Positive kernels for the spin-3/2 chain with XX couplings (1/r)(3/4)^(r − 1)

Each site n ∈ ℤ has a spin Sₙ of length 3/2 (ħ = 1), and

H = Σₙ Σᵣ J(r) (SˣₙSˣₙ₊ᵣ + SʸₙSʸₙ₊ᵣ),

with J(r) = (1/r)(3/4)^(r − 1) for every r ≥ 1. Bound the ground-state energy per site, e, with no cut-off on the range.

Bounds are rounded outwards (lower ones down, upper ones up), and each term of a lower bound is rounded down. Gaps and percentages come from the printed numbers.

For a block of ℓ adjacent spins with total spin T, let Q(ℓ) = (Tˣ)² + (Tʸ)² ≥ 0. Summed over positions, it holds each pair at distance r < ℓ with weight 2(ℓ − r), and each [(Sˣₙ)² + (Sʸₙ)²] with weight ℓ. Since J = 1, 3/8, 3/16, 27/256, 81/1280, 81/2048, … is convex, the numbers a(ℓ) = [J(ℓ − 1) − 2J(ℓ) + J(ℓ + 1)]/2 are positive: a(4) = 51/2560, a(5) ≈ 0.00923, a(6) ≈ 0.00480, a(7) ≈ 0.00269, …. Per site, the sum of a(ℓ)Q(ℓ) over ℓ ≥ 4 is ½G(0) [(Sˣₙ)² + (Sʸₙ)²] + Σᵣ G(r) [SˣₙSˣₙ₊ᵣ + SʸₙSʸₙ₊ᵣ], where G equals J for r ≥ 3 and continues inwards along a straight line, G(2) = 69/256, G(1) = 45/128 and G(0) = 111/256. G is called a positive kernel because this operator is nonnegative. Odd blocks have half-integer spin and Q ≥ 1/2, so it is even at least (1/2)[a(5) + a(7) + …] ≥ 0.0068.

Taking that operator out of H leaves J − G = 83/128 at r = 1 and 27/256 at r = 2, and the self-energy −(111/512) [(Sˣₙ)² + (Sʸₙ)²]. This is the sum of the translates of

K = (83/256) (Sˣ₁Sˣ₂ + Sʸ₁Sʸ₂ + Sˣ₂Sˣ₃ + Sʸ₂Sʸ₃) + (27/256) (Sˣ₁Sˣ₃ + Sʸ₁Sʸ₃) − (37/512) [(Sˣ₁)² + (Sʸ₁)² + (Sˣ₂)² + (Sʸ₂)² + (Sˣ₃)² + (Sʸ₃)²],

and so at least K's lowest level per site. The sectors of K begin at −2.0861 for total Sᶻ = ±½ (12 states), −1.938 for ±3/2 (10), −1.616 for ±5/2 (6), −1.083 for ±7/2 (3) and −333/1024 ≈ −0.325 for ±9/2 (1). So e ≥ −2.0861 + 0.0068 = −2.0793.

A matrix-product state of bond dimension 24, with blocks of over 49 spins bounded piecewise by Cauchy–Schwarz, gives e ≤ −1.875. It has ⟨Q(4)⟩ = 2.13, ⟨Q(5)⟩ = 4.10, ⟨Q(6)⟩ = 2.85, ⟨Q(7)⟩ = 4.70 and ⟨Q(12)⟩ = 4.91. Its Σ a(ℓ)[⟨Q(ℓ)⟩ − min Q(ℓ)] over 4 ≤ ℓ ≤ 49 is 0.12, which is 59% of the gap from −1.875 down to −2.0793.

Using only blocks with ℓ ≥ 6 gives G(0), …, G(4) ≈ 0.1819, 0.1582, 0.1345, 0.1107, 0.0870, so J − G ≈ 0.8418, 0.2405, 0.0768, 0.0185. Sharing each remaining term unevenly among its copies on five spins gives

K = 0.2 (Sˣ₁Sˣ₂ + Sʸ₁Sʸ₂) + 0.22 (Sˣ₂Sˣ₃ + Sʸ₂Sʸ₃) + 0.2218 (Sˣ₃Sˣ₄ + Sʸ₃Sʸ₄) + 0.2 (Sˣ₄Sˣ₅ + Sʸ₄Sʸ₅) + 0.12 (Sˣ₁Sˣ₃ + Sʸ₁Sʸ₃) + 0.0005 (Sˣ₂Sˣ₄ + Sʸ₂Sʸ₄) + 0.12 (Sˣ₃Sˣ₅ + Sʸ₃Sʸ₅) + 0.0384 (Sˣ₁Sˣ₄ + Sʸ₁Sʸ₄) + 0.0384 (Sˣ₂Sˣ₅ + Sʸ₂Sʸ₅) + 0.0185 (Sˣ₁Sˣ₅ + Sʸ₁Sʸ₅) + 0.04 [(Sˣ₁)² + (Sʸ₁)²] − 0.12 [(Sˣ₂)² + (Sʸ₂)²] + 0.069 [(Sˣ₃)² + (Sʸ₃)²] − 0.12 [(Sˣ₄)² + (Sʸ₄)²] + 0.04 [(Sˣ₅)² + (Sʸ₅)²].

The lowest sectors of K begin at −1.9465 for total Sᶻ = ±½, −1.935 for ±3/2, −1.895 for ±5/2 and −1.786 for ±7/2. So e ≥ −1.9465 + 0.0021 (odd blocks) − 0.0006 (rounding of the couplings) = −1.945.

Below, couplings that fit in a cluster are bounded by minimizing over density matrices with equal left and right marginals. The longer ones are each set to their least value, about −2.803 J(r), or absorbed in a kernel that equals J at those distances. It is the straight line, or an optimized one that may hold any squares of weighted sums of 25 adjacent spins and reweight the odd blocks. A gap is the distance to −1.875 as a fraction of |e| ≈ 1.875.

spins | ΣJ beyond the cluster | bond by bond | gap | straight line | gap | optimized | gap | its time
3 | 0.47 | −3.134 | 67% | −2.054 | 9.5% | −1.998 | 6.6% | 0.2 s
4 | 0.29 | −2.916 | 56% | −2.008 | 7.1% | −1.973 | 5.2% | 0.4 s
5 | 0.18 | −2.357 | 26% | −1.943 | 3.6% | −1.922 | 2.5% | 28 s

Altogether −1.922 ≤ e ≤ −1.875. The lower bound comes from the table's optimized entry for five spins, by a separate certificate that is not printed. On five spins the optimized kernel leaves a gap of 0.047, 10 times smaller than the 0.482 from bounding far bonds one by one. The kernels there, and the uncertified means of SˣₙSˣₙ₊ᵣ + SʸₙSʸₙ₊ᵣ, are:

r | J | straight-line G | optimized G | mean with the optimized G | in the trial state
0 | – | 0.182 | 0.118 | – | –
1 | 1.0 | 0.158 | 0.094 | −2.436 | −2.389
2 | 0.38 | 0.134 | 0.075 | 2.099 | 1.971
3 | 0.19 | 0.111 | 0.067 | −2.078 | −1.813
4 | 0.11 | 0.087 | 0.066 | 2.232 | 1.694